Density-matrix bounds for AsH₂ as H1–As–H2 bends, (7e, 6o)

The model geometry is C2v, with these bond lengths in Å: each As–H 1.53. Angle: H1–As–H2 91°. From there the angle H1–As–H2 is set to θ = 75°, 90°, 105°, 120°, 135°, 150°, 165° and 180°. At each point H is the Coulomb Hamiltonian of 7 electrons in the 6 natural orbitals of a ²B₁ CASSCF/def2-SVP solution, with 14 inner orbitals (7 a₁, 1 a₂, 3 b₁, 3 b₂) kept full. This finite model is defined by its integrals in double precision, and its lower bounds say nothing about the continuum.

Orbitals at 90° (C2v labels; main atomic weights):
1 (a₁): on As; As 4s 85%, H 1s 9%
2 (a₁): σ(As–H); As 4p 60%, H 1s 39%
3 (b₂): σ(As–H); H 1s 54%, As 4p 45%
4 (b₁): As 4pπ
5 (b₂): σ*(As–H); As 4p 54%, H 1s 45%
6 (a₁): σ*(As–H); H 1s 47%, As 4p 35%

E(θ) is H's lowest doublet eigenvalue, in millihartree (mEh) from −2235.057 hartree. The correlation energy will mean its depth below Φ, the high-spin determinant of these orbitals with most weight in that state. How do the lower bounds hold up along this path, and what do they prove about its shape?

Energy bounds are rounded outwards (lower ones down, upper ones up). The gaps and percentages that follow come from the printed numbers.

⟨H⟩ is linear in the one- and two-electron density matrices (the moments), so its minimum under conditions that every state obeys is a lower bound, here certified in interval arithmetic. The minimizing moments are called the optimum. With annihilators a, occupations n = a†a and their total N, ⟨B†B⟩ ≥ 0 for any linear combination B of monomials aa (D), a†a† (Q) or a†a (G). For aaa (T1) or a†aa (T2), the three-electron terms cancel in ⟨B†B + BB†⟩ ≥ 0. With S_z = S = 1/2, the sum rules are ⟨X(N↑ − 4)⟩ = ⟨X(N↓ − 3)⟩ = ⟨XS₊⟩ = 0 for X = 1 or a†a.

Full CI gives the trial state Ψ (²B₁), which is numerically exact, so the gaps below are the lower bounds' own slack.
θ | natural occupations | weight of Φ | correlation energy | E ≤
75° | 1.99 1.97 1.96 1.00 0.05 0.03 | 0.96 | 39.6 | −30.781
90° | 1.99 1.97 1.97 1.00 0.04 0.03 | 0.96 | 37.7 | −38.033
105° | 1.99 1.97 1.97 1.00 0.03 0.03 | 0.97 | 37.7 | −34.147
120° | 1.99 1.97 1.97 1.00 0.04 0.03 | 0.96 | 39.2 | −19.859
135° | 1.99 1.96 1.96 1.00 0.05 0.03 | 0.96 | 41.8 | 3.636
150° | 2.00 1.96 1.95 1.00 0.07 0.03 | 0.95 | 45.4 | 34.538
165° | 2.00 1.95 1.94 1.00 0.09 0.02 | 0.94 | 49.2 | 69.329
180° | 1.99 1.98 1.94 1.00 0.08 0.01 | 0.95 | 44.4 | 96.127

Lower bounds, with each gap as a share of the correlation energy:
θ | DQ | DQG | DQG+T1 | DQG+T1+T2
75° | −61.9 (79%) | −33.19 (6.1%) | −31.613 (2.1%) | −30.790 (0.023%)
90° | −60.4 (59%) | −40.31 (6.0%) | −38.703 (1.8%) | −38.040 (0.019%)
105° | −62.8 (76%) | −36.75 (6.9%) | −34.968 (2.2%) | −34.155 (0.021%)
120° | −53.8 (87%) | −22.77 (7.4%) | −20.787 (2.4%) | −19.869 (0.026%)
135° | −33.2 (88%) | 0.41 (7.7%) | 2.640 (2.4%) | 3.625 (0.026%)
150° | −3.0 (83%) | 31.17 (7.4%) | 33.518 (2.2%) | 34.523 (0.033%)
165° | 33.7 (72%) | 66.03 (6.7%) | 68.294 (2.1%) | 69.303 (0.053%)
180° | 61.9 (77%) | 92.92 (7.2%) | 95.310 (1.8%) | 96.110 (0.038%)
mean seconds | 0.07 | 0.1 | 0.3 | 1.3

Next is the DQG optimum, uncertified. An eigenvalue is the least value of a condition's mean square over B with coefficients of norm 1 (– if above −10⁻⁵). At 180° another doublet is so close that the optimum may resemble a mixture of states.
θ | DQG gap | largest difference from Ψ's occupations | T1 eigenvalue | T2 eigenvalue | gap closed by T1
75° | 2.409 | 0.0037 | −0.0028 | −0.0052 | 65%
90° | 2.277 | 0.0037 | −0.0030 | −0.0049 | 71%
105° | 2.603 | 0.0043 | −0.0046 | −0.0058 | 68%
120° | 2.911 | 0.0063 | −0.0057 | −0.0067 | 68%
135° | 3.226 | 0.0078 | −0.0055 | −0.0076 | 69%
150° | 3.368 | 0.0095 | −0.0054 | −0.0086 | 70%
165° | 3.299 | 0.013 | −0.0060 | −0.0085 | 69%
180° | 3.207 | 0.14 | −0.0095 | −0.011 | 75%

At 90°, Ψ has the leading weights |222100⟩ 0.965, |211111⟩ 0.013, |220120⟩ 0.0065 (digits are occupations of that point's natural orbitals, in order). The DQG optimum violates T1, for example on orbitals 2 [σ(As–H)] and 4 [As 4pπ]. For B = a₄↓a₄↑a₂↓ (braces are anticommutators), {B†, B} = n₂↓n₄↑n₄↓ + (1−n₂↓)(1−n₄↑)(1−n₄↓) = 1 − n₂↓ − n₄↑ − n₄↓ + n₂↓n₄↑ + n₂↓n₄↓ + n₄↑n₄↓ has the rounded mean 0.0000 in Ψ, but −0.0013 in that optimum. Alone, this inequality gains next to nothing.

That optimum also violates T2, for example on orbitals 3 [σ(As–H)] and 4 [As 4pπ]. For B = a†₃↑a₄↓a₄↑, {B†, B} = (1−n₃↑)n₄↑n₄↓ + n₃↑(1−n₄↑)(1−n₄↓) = n₃↑ − n₃↑n₄↑ − n₃↑n₄↓ + n₄↑n₄↓ has the rounded mean 0.0000 in Ψ, but −0.0012 in that optimum. Alone, this inequality gains next to nothing.

At 150°, where the DQG gap is largest in mEh, Ψ has the leading weights |222100⟩ 0.950, |211111⟩ 0.014, |220120⟩ 0.013. The DQG optimum violates T1, for example on orbitals 2 [σ(As–H)] and 5, 6 [σ*(As–H)]. For B = a₆↓a₅↓a₂↓, {B†, B} = n₂↓n₅↓n₆↓ + (1−n₂↓)(1−n₅↓)(1−n₆↓) = 1 − n₂↓ − n₅↓ − n₆↓ + n₂↓n₅↓ + n₂↓n₆↓ + n₅↓n₆↓ has the mean 0.001 in Ψ, but −0.003 in that optimum. Alone, this inequality gives E ≥ 31.30, closing 3.9% of the gap.

That optimum also violates T2, for example on orbitals 2, 3 [σ(As–H)], 4 [As 4pπ] and 5, 6 [σ*(As–H)]. Take B₁ = a†₂↑a₅↑a₄↓ and B₂ = a†₆↓a₄↓a₃↓.
rounded mean of | Ψ | DQG
{B₁†, B₁} = (1−n₂↑)n₄↓n₅↑ + n₂↑(1−n₄↓)(1−n₅↑) = n₂↑ − n₂↑n₄↓ − n₂↑n₅↑ + n₄↓n₅↑ | 0.957 | 0.955
{B₂†, B₂} = n₃↓n₄↓(1−n₆↓) + (1−n₃↓)(1−n₄↓)n₆↓ | 0.007 | 0.000
{B₁†, B₂} = −[n₄↓ + (1−n₄↓)]a†₅↑a†₆↓a₃↓a₂↑ = −a†₅↑a†₆↓a₃↓a₂↑ | 0.065 | 0.070
In the last column B₂ has a mean square of about zero, which by Cauchy–Schwarz leaves no room for such a cross term. For B = B₁ − 9B₂, ⟨B†B + BB†⟩ = 0.955 + 81×0.000 − 18×0.070 = −0.305, against 0.354 in Ψ. Alone, this 2×2 block gives E ≥ 31.23, closing 1.8% of the gap.

At 180°, Ψ has the leading weights |222100⟩ 0.948, |220120⟩ 0.024, |212110⟩ 0.0087. The DQG optimum violates T1, for example on orbitals 1 [As 4pπ], 3 [σ(As–H)] and 5 [σ*(As–H)]. For B = a₅↓a₃↑a₁↓, {B†, B} = n₁↓n₃↑n₅↓ + (1−n₁↓)(1−n₃↑)(1−n₅↓) = 1 − n₁↓ − n₃↑ − n₅↓ + n₁↓n₃↑ + n₁↓n₅↓ + n₃↑n₅↓ has the mean 0.005 in Ψ, but −0.007 in that optimum. Alone, this inequality gains next to nothing.

One point's lower bound and another's upper bound enclose E(180°) − E(90°), which the trial energies put at 134.16.
conditions | at least | at most | width over that
DQG | 92.92 − (−38.033) = 130.953 | 96.127 − (−40.31) = 136.437 | 4.1%
DQG+T1 | 95.310 − (−38.033) = 133.343 | 96.127 − (−38.703) = 134.83 | 1.1%
DQG+T1+T2 | 96.110 − (−38.033) = 134.143 | 96.127 − (−38.040) = 134.167 | 0.018%
DQG proves that 90° is the lowest of these points in this orbital space, whereas DQ cannot rule out 75°, 105° or 120°.